Grand potential of free fermions on a three-dimensional net with coordination 6 and 7 at T = 1

The infinite net has sites A, B and C in each cell (r₁,r₂,r₃). The bonds are A–B, A–B(−1,0,0), A–B(0,0,−1), A–B(−1,0,−1), A–C, A–C(1,0,0), A–C(0,0,−1), B–C(0,1,0), B–C(1,1,0), B–C(0,1,−1) and their translates, where a bare letter means cell 0. Spinless fermions hop with the one-particle matrix h, whose elements are −1 on every bond, at zero chemical potential. With Boltzmann's constant 1, bound W = −T ln 2 − Ω, where Ω is the grand potential per site.

Bounds are rounded outwards (lower ones down, upper ones up), and the gaps between them come from the printed numbers.

Over h's eigenvalues ε, Ω = ⟨ε⟩/2 − T⟨ln 2cosh(ε/2T)⟩. So W is the mean of g(x) = ln cosh((1/2)√x) over the spectrum of x = h². As a sum of T ln(1 + x/ν²) over Matsubara frequencies ν, g has derivatives of alternating sign. The largest absolute row sum of h is 7, so x ≤ 49.

Summing the squares in a row of hᵏ gives the diagonal of h²ᵏ.
At A and B, h²: 7×1² = 7; h⁴: 7² + 6×3² + 4×2² + 13×1² = 132; h⁶: 2×21² + 2×19² + 18² + 2×17² + 9² + 6×7² + 4×6² + 10×5² + 2×4² + 4×3² + 8×2² + 17×1² = 3392.
At C, h²: 6×1² = 6; h⁴: 6² + 2×3² + 10×2² + 10×1² = 104; h⁶: 2×18² + 4×17² + 2×9² + 4×7² + 4×6² + 8×5² + 4×4² + 4×3² + 8×2² + 18×1² = 2656.

For k = 0, 1, …, the moments mₖ = ⟨xᵏ⟩ begin 1, 20/3, 368/3, 9440/3, 281672/3, 9161960/3, 315215696/3, 11280820256/3. The means of (49 − x)xᵏ begin 127/3, 204, 2864, 60296, 1546656, 44573448.

A Gauss, Radau or Lobatto rule replaces the spectrum by a few weighted nodes with the same moments up to order K, fixing none, one or both ends of x's range as nodes. The others are the roots of a polynomial that is orthogonal under the weight which vanishes at those ends. The rule integrates a Hermite interpolant of g, whose remainder has one sign, so rules with a node at 0 give lower bounds and the others upper bounds.
K = 1: Lobatto gives (127/147) g(0) + (20/147) g(49), so W ≥ 0.382.
   Gauss gives g(20/3), so W ≤ 0.671.
K = 2: Radau gives (44/69) g(0) + (25/69) g(92/5), so W ≥ 0.530.
   Radau gives 0.9582 g(612/127) + 0.04182 g(49) ≈ 0.4887 + 0.1174, so W ≤ 0.607.
K = 3: Lobatto gives 0.5674 g(0) + 0.41563 g(716/51) + 0.01697 g(49) ≈ 0 + 0.5003 + 0.0476, so W ≥ 0.547.
   Gauss, from the roots of 22x² − 655x + 1668, gives 0.8404 g(2.812) + 0.1596 g(26.96) ≈ 0.266 + 0.305, so W ≤ 0.571.
K = 4: Radau, from the roots of 556x² − 22495x + 151476, gives 0.4602 g(0) + 0.45170 g(8.5337) + 0.088081 g(31.925) ≈ 0 + 0.37037 + 0.18809, so W ≥ 0.5584.
   Radau, from the roots of 29860x² − 738103x + 1536708, gives 0.7928 g(2.295) + 0.199726 g(22.4237) + 0.0075235 g(49) ≈ 0.20852 + 0.33619 + 0.02112, so W ≤ 0.5659.
K = 5: Lobatto, from the roots of 128059x² − 4463440x + 24812974, gives 0.4167 g(0) + 0.4623 g(6.942) + 0.1173 g(27.91) + 0.003749 g(49) ≈ 0 + 0.3206 + 0.2291 + 0.0105, so W ≥ 0.5602.
   Gauss, from the roots of 104568x³ − 5468980x² + 65356003x − 93885780, gives 0.70926 g(1.6597) + 0.238907 g(15.312) + 0.0518364 g(35.33) ≈ 0.13797 + 0.30656 + 0.11826, so W ≤ 0.5628.

Gaps are relative to the last row's midpoint, W ≈ 0.562, and some odd K are skipped.
K | W ≥ | W ≤ | gap/W
6 | 0.56136 | 0.56225 | 0.16%
7 | 0.56156 | 0.56188 | 0.057%
8 | 0.56169 | 0.56181 | 0.021%
10 | 0.561730 | 0.561746 | 0.0028%
12 | 0.5617355 | 0.5617377 | 0.00039%
14 | 0.56173624 | 0.56173655 | 5.5×10⁻⁵%
These rules and 14 exact moments took 0.4 s. The high-temperature series begins 5/6 − 23/36 + 59/54 − 598553/241920 ≈ −1.187, with growing terms from the second on. Over a range of T, K = 8 gives:
T | W ≥ | W ≤
4 | 0.199287 | 0.199288
2 | 0.359097 | 0.359098
1 | 0.56169 | 0.56181
1/2 | 0.7440 | 0.7487
1/4 | 0.862 | 0.888

Now reverse the hopping's sign on the B–C(0,1,−1) bonds.
At A, h²: 7×1² = 7; h⁴: 7² + 4×3² + 3×2² + 15×1² = 112; h⁶: 4×17² + 16² + 15² + 13² + 7² + 6×5² + 3×4² + 8×3² + 7×2² + 23×1² = 2176.
At B, h²: 7×1² = 7; h⁴: 7² + 3×3² + 2×2² + 16×1² = 100; h⁶: 4×17² + 13² + 12² + 7² + 4×5² + 3×4² + 10×3² + 7×2² + 24×1² = 1808.
At C, h²: 6×1² = 6; h⁴: 6² + 3² + 5×2² + 11×1² = 76; h⁶: 16² + 15² + 2×13² + 12² + 2×7² + 2×5² + 4×4² + 8×3² + 8×2² + 25×1² = 1304.
The moments become 1, 20/3, 96, 5288/3, 110536/3, 833440, …, first differing at m₂. With the same K for both models, it takes K = 3 to prove that this lowers Ω, by W ≥ 0.576 against the old bound, W ≤ 0.571.